Weighted Anderson clusters for the spin-(1, 3/2, 1) Heisenberg diamond chain

Each cell n ∈ ℤ has spins aₙ, bₙ and cₙ of lengths 1, 3/2 and 1 (ħ = 1), and

H = Σₙ [aₙ·bₙ + aₙ·cₙ + bₙ·aₙ₊₁ + cₙ·aₙ₊₁ + bₙ·cₙ].

Bound the ground-state energy per cell, e, by sharing each coupling among its copies in a finite cluster, equally and then optimally.

Gaps come from the printed, rounded bounds.

If the translates of K add up to H, then e is at least K's lowest level. All bounds are verified and rounded outwards. On the consecutive sites a₁, b₁, c₁, a₂ (written a₁…a₂), equal shares give

K = a₁·b₁ + a₁·c₁ + b₁·a₂ + c₁·a₂ + b₁·c₁.

The sectors of K begin at −5.5 for total spin ½ (5 multiplets), −4 for 3/2 (7), −1.5 for 5/2 (6), 2 for 7/2 (3) and 6.5 for 9/2 (1). So e ≥ −5.5.

On a₁…b₂, equal shares give

K = (1/2) (a₁·b₁ + a₂·b₂) + a₁·c₁ + b₁·a₂ + c₁·a₂ + b₁·c₁.

The lowest sectors of K begin at −4.849 for total spin 0 (7 multiplets), −5.56001 for 1 (18), −5.356 for 2 (21) and −4.072 for 3 (17). So e ≥ −5.561.

The lowest multiplet has ⟨a₁·b₁⟩ = −1.06 and ⟨a₂·b₂⟩ = −1.78. To first order, moving part of a positive coupling to a copy with a higher mean raises the level. Optimizing and rounding gives

K = 0.75 a₁·b₁ + 0.25 a₂·b₂ + a₁·c₁ + b₁·a₂ + c₁·a₂ + b₁·c₁.

The lowest sectors of K begin at −4.411 for total spin 0, −5.465 for 1, −5.248 for 2 and −3.858 for 3. So e ≥ −5.465. This cluster's −5.463 in the table below uses the shares before rounding.

Matrix-product states of bond dimension χ give e ≤ −4.440 (χ = 2), −4.759 (χ = 4), −4.857 (χ = 8) and −4.861 (χ = 16 to 48). For 7 of the 12 clusters tried, picked by their results, the table has the lower bound with equal shares, that level's total spin, and the bound with optimized shares. A gap is the distance to −4.861 as a fraction of |e| ≈ 4.861.

cluster | spins | states | equal shares | total spin | gap | optimized | gap | time
a₁…a₂ | 4 | 108 | −5.5 | degenerate | 13% | −5.5 | 13% | 0.01 s
c₁…a₃ | 5 | 324 | −5.901 | ½ | 21% | −5.5 | 13% | 0.03 s
a₁…b₂ | 5 | 432 | −5.561 | 1 | 14% | −5.463 | 12% | 0.03 s
b₁…c₂ | 5 | 432 | −5 | 2 | 2.9% | −5 | 2.9% | 0.01 s
a₁…c₂ | 6 | 1296 | −5.916 | 1 | 22% | −5.00001 | 2.9% | 0.1 s
b₁…b₃ | 7 | 5184 | −5.718 | 5/2 | 18% | −4.997 | 2.8% | 0.3 s
b₁…c₃ | 8 | 15552 | −5.129 | 3/2 | 5.5% | −4.926 | 1.3% | 0.5 s

So −4.926 ≤ e ≤ −4.861. The lower bound comes from the row b₁…c₃, whose shares are listed below. The cluster c₁…a₃, which cuts a₁·c₁, b₁·a₂, b₁·c₁ on the left and a₃·b₃, a₃·c₃ on the right, leaves an optimized gap of 0.639, which is 4.6 times the 0.139 of b₁…c₂, which cuts a₁·b₁, a₁·c₁ on the left and b₂·a₃, c₂·a₃ on the right. On a₁…c₂ optimizing gains 0.91599. With the rest kept equal, reweighting aₙ·bₙ alone recovers 23% of the unrounded gain; aₙ·cₙ alone, 44%; bₙ·cₙ alone, 86% (separate gains need not add up).

On b₁…c₃, the rounded shares below, listed from left to right, prove e ≥ −4.926. At the optimum, some state of the lowest level gives all copies of a term one mean. The means are uncertified.

term | copies' means at equal shares | new shares | common mean at the optimum | trial state
aₙ·bₙ | −1.97, −1.13 | 0.56, 0.44 | −1.439 | −1.416
aₙ·cₙ | −1.31, 0.45 | 0.56, 0.44 | −0.524 | −0.515
bₙ·aₙ₊₁ | −1.13, −1.97 | 0.44, 0.56 | −1.440 | −1.416
cₙ·aₙ₊₁ | 0.45, −1.31 | 0.44, 0.56 | −0.523 | −0.515
bₙ·cₙ | −2.50, 1.50, −2.50 | 0.26, 0.51, 0.23 | −1.000 | −1.000

Periodic rings have the uncertified energies per cell −5.0000 for 2 cells (below [−4.926, −4.861]) and −4.8987 for 3 (inside).

With coupling J on bₙ·cₙ, the cluster a₁…b₂ has these rounded best shares. The upper bounds use χ ≤ 16.

J | equal-share bound | shares of aₙ·bₙ | e ≥ | e ≤
0.25 | −6.170 | 0.4, 0.6 | −6.150 | −5.538
0.5 | −5.817 | 0.45, 0.55 | −5.811 | −5.163
1.5 | −6.184 | 0.75, 0.25 | −5.978 | −5.439
2 | −7.156 | 1, 0 | −6.5 | −6.454